Charge transfer with four strictly correlated electrons on 8 sites of a square lattice

A finite lattice model has four electrons, at most two per site. The sites are A (0,0), B (0,1), C (0,2), D (3,0), E (4,0), F (3,1), G (4,1), H (5,1):

  A     D E
  B     F G H
  C

The Coulomb pair energy 60/r is rounded to w = 60, 42, 30, 27, 20, 19, 17, 15, 15, 13, 12, 12 at squared distances r² = 1, 2, 4, 5, 9, 10, 13, 16, 17, 20, 25, 26. A pair on one site has w = 90. For 0 ≤ x ≤ 0.8 the mean occupations are ρ = A 0.4, B 0.8 − x, C 2 − x, D 0.1 + x, E 0.2, F 0.2, G 0.1 + x, H 0.2. A plan is a mixture of configurations (lists of occupied sites) with these means, and V(x) is the least mean repulsion of any plan.

The pair energies are
   A  B  C  D  E  F  G  H
A 90 60 30 20 15 19 15 12
B    90 60 19 15 20 15 12
C       90 17 13 19 15 12
D          90 60 60 42 27
E             90 42 60 42
F                90 60 30
G                   90 60
H                      90

Lower bounds. For a potential u on the sites, let c be the least of repulsion minus summed u over the 266 configurations. Averaging over a plan gives V(x) ≥ c + Σ u_i ρ_i(x), a line of slope u_D + u_G − u_B − u_C. Each u below is optimal at the stated x, and a configuration that attains c is in brackets.
1. At x = 0, u = (84, 144, 144, 17, 5, 21, 9, 0) has c = 330 − 516 = −186 (ABCC) and Σuρ = 444.6 − 262x, so V ≥ 258.6 − 262x.
2. At x = 0.8, u = (0, 29, 57, 75, 68, 74, 82, 34) has c = 139 − 214 = −75 (ACDG) and Σuρ = 188.1 + 71x, so V ≥ 113.1 + 71x.
3. Lines 1 and 2 cross at x ≈ 0.44, where u = (28, 58, 86, 29, 17, 33, 21, 0) has c = 191 − 217 = −26 (ACCE) and Σuρ = 244.6 − 94x, so V ≥ 218.6 − 94x.
4. Lines 1 and 3 cross at x ≈ 0.24, where u = (28, 88, 116, 29, 17, 33, 21, 0) has c = 191 − 277 = −86 (ACCE) and Σuρ = 328.6 − 154x, so V ≥ 242.6 − 154x.
5. Lines 2 and 3 cross at x ≈ 0.64, where u = (0, 29, 57, 30, 36, 34, 41, 20) has c = 139 − 128 = 11 (ACDG) and Σuρ = 162.3 − 15x, so V ≥ 173.3 − 15x.
6. Lines 1 and 4 cross at x ≈ 0.15, where u = (56, 116, 116, 17, 5, 21, 9, 0) has c = 195 − 297 = −102 (ABCG) and Σuρ = 355 − 206x, so V ≥ 253 − 206x.
7. Lines 3 and 5 cross at x ≈ 0.57, where u = (9, 38, 66, 10, 16, 14, 21, 0) has c = 195 − 162 = 33 (ACCG) and Σuρ = 175.1 − 73x, so V ≥ 208.1 − 73x.

Upper bounds. At both ends, and wherever the highest line changes, a plan attains it:
x = 0: 0.2 ABCC + 0.2 ACCF + 0.2 BCCE + 0.2 BCCH + 0.1 BCCD + 0.1 BCCG costs 0.2·330 + 0.2·207 + 0.2·251 + 0.2·246 + 0.1·263 + 0.1·255 = 258.6.
Lines 1 and 6, x = 5.6/56 = 0.1: 0.2 ACCF + 0.2 ACCG + 0.2 BCCD + 0.2 BCCE + 0.1 BBCH + 0.1 BCCH costs 0.2·207 + 0.2·195 + 0.2·263 + 0.2·251 + 0.1·246 + 0.1·246 = 232.4.
Lines 6 and 4, x = 10.4/52 = 0.2: 0.2 ACCF + 0.2 ACCG + 0.2 BCCE + 0.2 BCDH + 0.1 BCCD + 0.1 BCCG costs 0.2·207 + 0.2·195 + 0.2·251 + 0.2·147 + 0.1·263 + 0.1·255 = 211.8.
Lines 4 and 3, x = 24/60 = 0.4: 0.3 BCDG + 0.2 ACCG + 0.1 ACCE + 0.1 ACCF + 0.1 BCDH + 0.1 CCDH + 0.1 CCEF costs 0.3·168 + 0.2·195 + 0.1·191 + 0.1·207 + 0.1·147 + 0.1·175 + 0.1·196 = 181.
Lines 3 and 7, x = 10.5/21 = 0.5: 0.3 BCDG + 0.2 ACCG + 0.2 ACEF + 0.2 CCDH + 0.1 CCDG costs 0.3·168 + 0.2·195 + 0.2·138 + 0.2·175 + 0.1·196 = 171.6.
Lines 7 and 5, x = 34.8/58 = 0.6: 0.4 CCDG + 0.2 BCDG + 0.1 ACDG + 0.1 ACEF + 0.1 ACEH + 0.1 ACFH costs 0.4·196 + 0.2·168 + 0.1·139 + 0.1·138 + 0.1·124 + 0.1·122 = 164.3.
Lines 5 and 2, x = 60.2/86 = 0.7: 0.4 ACDG + 0.3 CCDG + 0.2 CEFH + 0.1 BCDG costs 0.4·139 + 0.3·196 + 0.2·158 + 0.1·168 = 162.8.
x = 0.8: 0.4 ACDG + 0.2 CCDG + 0.1 CDEG + 0.1 CDFG + 0.1 CDGH + 0.1 CEFH costs 0.4·139 + 0.2·196 + 0.1·207 + 0.1·213 + 0.1·173 + 0.1·158 = 169.9.
Mixing neighbouring plans attains it in between, so V is exact throughout. Its greatest sag below its end-to-end chord is 33.25, and relative to that the largest gap was 100% with 2 lines, 29% with 3, 16% with 4, 8.1% with 5 and 4.6% with 6.

At a kink two potentials are optimal, so their difference stops a combination of counts n from fluctuating:
x | slope | in every optimal plan
0.1 | −262 → −206 | n(ABC) = 3
0.2 | −206 → −154 | 10n(AB) + 3n(CH) = 16
0.4 | −154 → −94 | n(BC) = 2
0.5 | −94 → −73 | 19n(GH) + 18n(E) − n(BC) = 17, and also n(AD) = 1
0.6 | −73 → −15 | n(ABC) = 2
0.7 | −15 → 71 | 45n(D) + 41n(G) + 40n(F) + 32n(E) + 14n(H) = 86, and also n(DE) = 1
For any bias b between −15 and 71, V(x) − bx is least at x = 0.7.